The head of the 2 ← 0 band of ¹³⁸La³⁴S

For the ²Σ⁺ state of ¹³⁸La³⁴S, with electron spin ignored, let ρ = r/(2.412 Å) > 0 be the scaled bond length and z = 1 − 1/ρ. At rotational quantum number J, in cm⁻¹,

H_J = 0.1063(−d²/dρ² + J(J + 1)/ρ²) + V, V = 449400z² − 394000z³ − 691000z⁴ − 627000z⁵ + 23000000z⁶.

The constant B = 0.1063 belongs to the reduced mass 27.255 u. V was fitted to B3LYP/def2-TZVPP energies from 2.17 to 2.76 Å (rms error 2 cm⁻¹ about its unrounded minimum) and made to keep a single well outside that range; the rounded numbers define H_J.

Its eigenvalues are E(v, J), v = 0, 1, …. The R branch has lines R(J) = E(2, J + 1) − E(0, J). Find a J at which they stop rising and turn back, and prove it. All claims are about this model, not about experiment.

Bounds, including derived ones, are rounded outwards (lower ones down, upper ones up). Widths come from the rounded bounds, not all of which are printed.

An uncertified grid solution has rotational constants B₀ = 0.1061541 and B₂ = 0.1055676. With m = J + 1 the lines are then near 868.38 + 0.2117217m − 0.0005865m², highest at J ≈ 179.496. The centrifugal term −4Dm³, with D = 0.1063²/449400 = 2.51×10⁻⁸, moves this to 171.8, and the grid's own lines peak at J = 170. A proof needs opposite signs for

R(170) − R(169) = E(2, 171) − E(2, 170) − E(0, 170) + E(0, 169),
R(171) − R(170) = E(2, 172) − E(2, 171) − E(0, 171) + E(0, 170).

Upper bounds alone decide neither. Sharp lower bounds up to v = 2 need a rough one on v = 3. Sturm's theorem gives V ≥ 373000(z + 0.0004)² − 1 on z < 1. This Kratzer potential has the exact levels 373000·1.0004²·(1 − g/n²) − 1, with g = 373000/0.1063 = 3508936.97 and n = v + ½ + √(g + (J + ½)²). Hence E(3, 169) ≥ 4404.8 (n = 1884.368741), E(3, 170) ≥ 4440.2 (n = 1884.459123), E(3, 171) ≥ 4475.7 (n = 1884.550031) and E(3, 172) ≥ 4511.5 (n = 1884.641468).

At J = 171, the 3 functions ρ^(2035.2 + k) exp(−2016ρ), k = 0, 1, 2, have Ritz values θ = 3318.743, 3745.271, 4169.855, rounded up. The residuals (H − θᵢ)φᵢ of the Ritz vectors have the Gram matrix

G ≈ [14.80, −2.847, 1.715; −2.847, 58.64, −8.717; 1.715, −8.717, 144.6].

The distances to 4475.7 are d = 1157, 730.4, 305.8. Lehmann's lower bounds are the eigenvalues of the matrix form of Temple's formula,

θᵢδᵢⱼ − Gᵢⱼ/√(dᵢdⱼ) ≈ [3318.730, 0.003, −0.003; 0.003, 3745.190, 0.018; −0.003, 0.018, 4169.382],

namely E(0, 171) ≥ 3318.730, E(1, 171) ≥ 3745.190 and E(2, 171) ≥ 4169.381.

The table's first two rows take their upper bounds from ρ^2035.2 to ρ^2037.2, times exp(−2016ρ), and each later row adds one power at either end. Widths of enclosures are relative to 2B = 0.2126, the spacing of lines near the band's origin. Bounds that are not printed are kept to 7 decimals. Lehmann's times leave out optimizing the Kratzer potential and the exponents.

lower bounds | width of E(0, 171) | width of E(2, 171) | R(170) − R(169) | R(171) − R(170) | time
Kratzer | 9410% | 40400% | [−106, 106] | [−106, 106] | 200 ms
Lehmann, 3 functions | 6.1% | 223% | [−0.50, 0.49] | [−0.50, 0.50] | 20 ms
Lehmann, 5 functions | 0.00089% | 219% | [−0.47, 0.47] | [−0.47, 0.47] | 20 ms
Lehmann, 7 functions | 4.7×10⁻⁵% | 0.076% | [0.00010, 0.00043] | [−0.00123, −0.00089] | 20 ms
Lehmann, 9 functions | 4.7×10⁻⁵% | 0.0029% | [0.000257, 0.000270] | [−0.001068, −0.001054] | 30 ms
Lehmann, 11 functions | 4.7×10⁻⁵% | 4.7×10⁻⁵% | [0.0002630, 0.0002634] | [−0.0010609, −0.0010605] | 40 ms

Both signs are first decided with 7 functions. The last row gives

J | E(0, J) | E(2, J + 1) | R(J)
169 | [3247.3316277, 3247.3316278] | [4134.1424752, 4134.1424753] | [886.8108474, 886.8108476]
170 | [3282.9296951, 3282.9296952] | [4169.7408058, 4169.7408059] | [886.8111106, 886.8111108]
171 | [3318.7313008, 3318.7313009] | [4205.5413508, 4205.5413509] | [886.8100499, 886.8100501]

So the R branch of ¹³⁸La³⁴S turns back at J = 170, about 18.4 cm⁻¹ above the band's origin. The rigid estimate 179.496 is 9 lines too late, and the corrected one, 171.8, is 2 lines too late.

Gaps and ratios use the printed bounds unless stated. Intermediate decimals and uncertified values are each rounded from full precision, but the formula for the lines and both estimates of J use the printed constants.